A Jastrow factor for the transverse-field Ising model on an open ladder of three rungs

Each site has a spin ½ with Pauli matrices X, Y, Z, and a string is a product of these. Enclose the lowest eigenvalue E₀ of
  (a) H = Z₁Z₂ + Z₁Z₃ + Z₂Z₄ + 2Z₃Z₄ + Z₃Z₅ + Z₄Z₆ + Z₅Z₆ − 3X₁ − 3X₂ − 5X₃ − 5X₄ − 3X₅ − 3X₆
  (b) H = Z₁Z₂ + 2Z₁Z₃ + 2Z₂Z₄ + 2Z₃Z₄ + 2Z₃Z₅ + 2Z₄Z₆ + Z₅Z₆ − 2X₁ − 2X₂ − 2X₃ − 2X₄ − 2X₅ − 2X₆

Bounds are rounded outwards (lower ones down, upper ones up). Percentages come from the rounded numbers as printed.

(a) Call a bond broken if its ZZ term is positive, and let ψ be the product of a factor x for each broken bond. No off-diagonal element of H is positive, so the least value of Hψ/ψ is a lower bound (Barta). Flipping a spin multiplies ψ by x for each of its bonds that breaks, and by 1/x for each that heals. Divide the size of each ZZ coupling into shares for its first and second site. Then Hψ/ψ is a sum over sites of a field term, the coefficient of X times those factors, and a bond term, the shares of the broken bonds minus those of the others. Each site can be minimized separately. Take
bond | x | shares of its two sites
1–2 | 4/5 | 1/2, 1/2
1–3 | 7/8 | 1/2, 1/2
2–4 | 7/8 | 1/2, 1/2
3–4 | 6/7 | 1, 1
3–5 | 7/8 | 1/2, 1/2
4–6 | 7/8 | 1/2, 1/2
5–6 | 4/5 | 1/2, 1/2
Each line names a site's bonds, and gives its field term plus its bond term for every pattern, in binary order with 1 for broken (00, 01, 10, 11 for two bonds):
  sites 1 (1–2, 1–3) and 2 (1–2, 2–4), x = (4/5, 7/8), shares (1/2, 1/2): −21/10 − 1, −96/35, −105/32, −30/7 + 1; least −23/7
  sites 3 (1–3, 3–4, 3–5) and 4 (2–4, 3–4, 4–6), x = (7/8, 6/7, 7/8), shares (1/2, 1, 1/2): −105/32 − 2, −30/7 − 1, −1715/384, −35/6 + 1, −30/7 − 1, −1920/343, −35/6 + 1, −160/21 + 2; least −118/21
  sites 5 (3–5, 5–6) and 6 (4–6, 5–6), x = (7/8, 4/5), shares (1/2, 1/2): −21/10 − 1, −105/32, −96/35, −30/7 + 1; least −23/7
So E₀ ≥ −23/7 − 23/7 − 118/21 − 118/21 − 23/7 − 23/7 = −512/21 ≥ −24.3810.

For an upper bound, take these blocks side by side (unnormalized, with Z = 1 on ↑):
  4|↑↑⟩ + 5|↑↓⟩ + 5|↓↑⟩ + 4|↓↓⟩ on sites 1 and 2, with ⟨X₁⟩ = ⟨X₂⟩ = 40/41, ⟨Z₁⟩ = ⟨Z₂⟩ = 0, ⟨Z₁Z₂⟩ = −9/41
  4|↑↑⟩ + 5|↑↓⟩ + 5|↓↑⟩ + 4|↓↓⟩ on sites 3 and 4, with ⟨X₃⟩ = ⟨X₄⟩ = 40/41, ⟨Z₃⟩ = ⟨Z₄⟩ = 0, ⟨Z₃Z₄⟩ = −9/41
  4|↑↑⟩ + 5|↑↓⟩ + 5|↓↑⟩ + 4|↓↓⟩ on sites 5 and 6, with ⟨X₅⟩ = ⟨X₆⟩ = 40/41, ⟨Z₅⟩ = ⟨Z₆⟩ = 0, ⟨Z₅Z₆⟩ = −9/41
A term's mean is the product of its parts' means in the blocks. This gives ⟨H⟩ = −9/41 + 2·(−9/41) − 9/41 − 3·(40/41) − 3·(40/41) − 5·(40/41) − 5·(40/41) − 3·(40/41) − 3·(40/41) = −916/41 ≤ −22.3414.

Hence −24.3810 ≤ E₀ ≤ −22.3414, a gap of 9.1% of the trial energy's depth below the spectrum's mean (at 0). Numerically (uncertified) E₀ ≈ −22.6450, so the lower bound has 85% of the slack.

(b) Take
bond | x | shares of its two sites
1–2 | 2/3 | 1/2, 1/2
1–3 | 2/3 | 5/4, 3/4
2–4 | 2/3 | 5/4, 3/4
3–4 | 4/5 | 1, 1
3–5 | 2/3 | 3/4, 5/4
4–6 | 2/3 | 3/4, 5/4
5–6 | 2/3 | 1/2, 1/2
The site terms are
  sites 1 (1–2, 1–3) and 2 (1–2, 2–4), x = (2/3, 2/3), shares (1/2, 5/4): −8/9 − 7/4, −2 + 3/4, −2 − 3/4, −9/2 + 7/4; least −11/4
  sites 3 (1–3, 3–4, 3–5) and 4 (2–4, 3–4, 4–6), x = (2/3, 4/5, 2/3), shares (3/4, 1, 3/4): −32/45 − 5/2, −8/5 − 1, −10/9 − 1/2, −5/2 + 1, −8/5 − 1, −18/5 + 1/2, −5/2 + 1, −45/8 + 5/2; least −289/90
  sites 5 (3–5, 5–6) and 6 (4–6, 5–6), x = (2/3, 2/3), shares (5/4, 1/2): −8/9 − 7/4, −2 − 3/4, −2 + 3/4, −9/2 + 7/4; least −11/4
So E₀ ≥ −11/4 − 11/4 − 289/90 − 289/90 − 11/4 − 11/4 = −784/45 ≥ −17.4223.

For an upper bound, take these blocks side by side:
  2|↑↑⟩ + 6|↑↓⟩ + |↓↑⟩ + 2|↓↓⟩ on sites 1 and 2, with ⟨X₁⟩ = ⟨X₂⟩ = 28/45, ⟨Z₁⟩ = 7/9, ⟨Z₂⟩ = −7/9, ⟨Z₁Z₂⟩ = −29/45
  |↑↑⟩ + 5|↓↑⟩ + |↓↓⟩ on sites 3 and 4, with ⟨X₃⟩ = ⟨X₄⟩ = 10/27, ⟨Z₃⟩ = −25/27, ⟨Z₄⟩ = 25/27, ⟨Z₃Z₄⟩ = −23/27
  2|↑↑⟩ + 6|↑↓⟩ + |↓↑⟩ + 2|↓↓⟩ on sites 5 and 6, with ⟨X₅⟩ = ⟨X₆⟩ = 28/45, ⟨Z₅⟩ = 7/9, ⟨Z₆⟩ = −7/9, ⟨Z₅Z₆⟩ = −29/45
This gives ⟨H⟩ = −29/45 + 2·(7/9)·(−25/27) + 2·(−7/9)·(25/27) + 2·(−23/27) + 2·(−25/27)·(7/9) + 2·(25/27)·(−7/9) − 29/45 − 2·(28/45) − 2·(28/45) − 2·(10/27) − 2·(10/27) − 2·(28/45) − 2·(28/45) ≤ −15.2131.

Hence −17.4223 ≤ E₀ ≤ −15.2131, a gap of 15% of the trial energy's depth below the spectrum's mean (at 0). Numerically E₀ ≈ −15.5657, so the lower bound has 84% of the slack.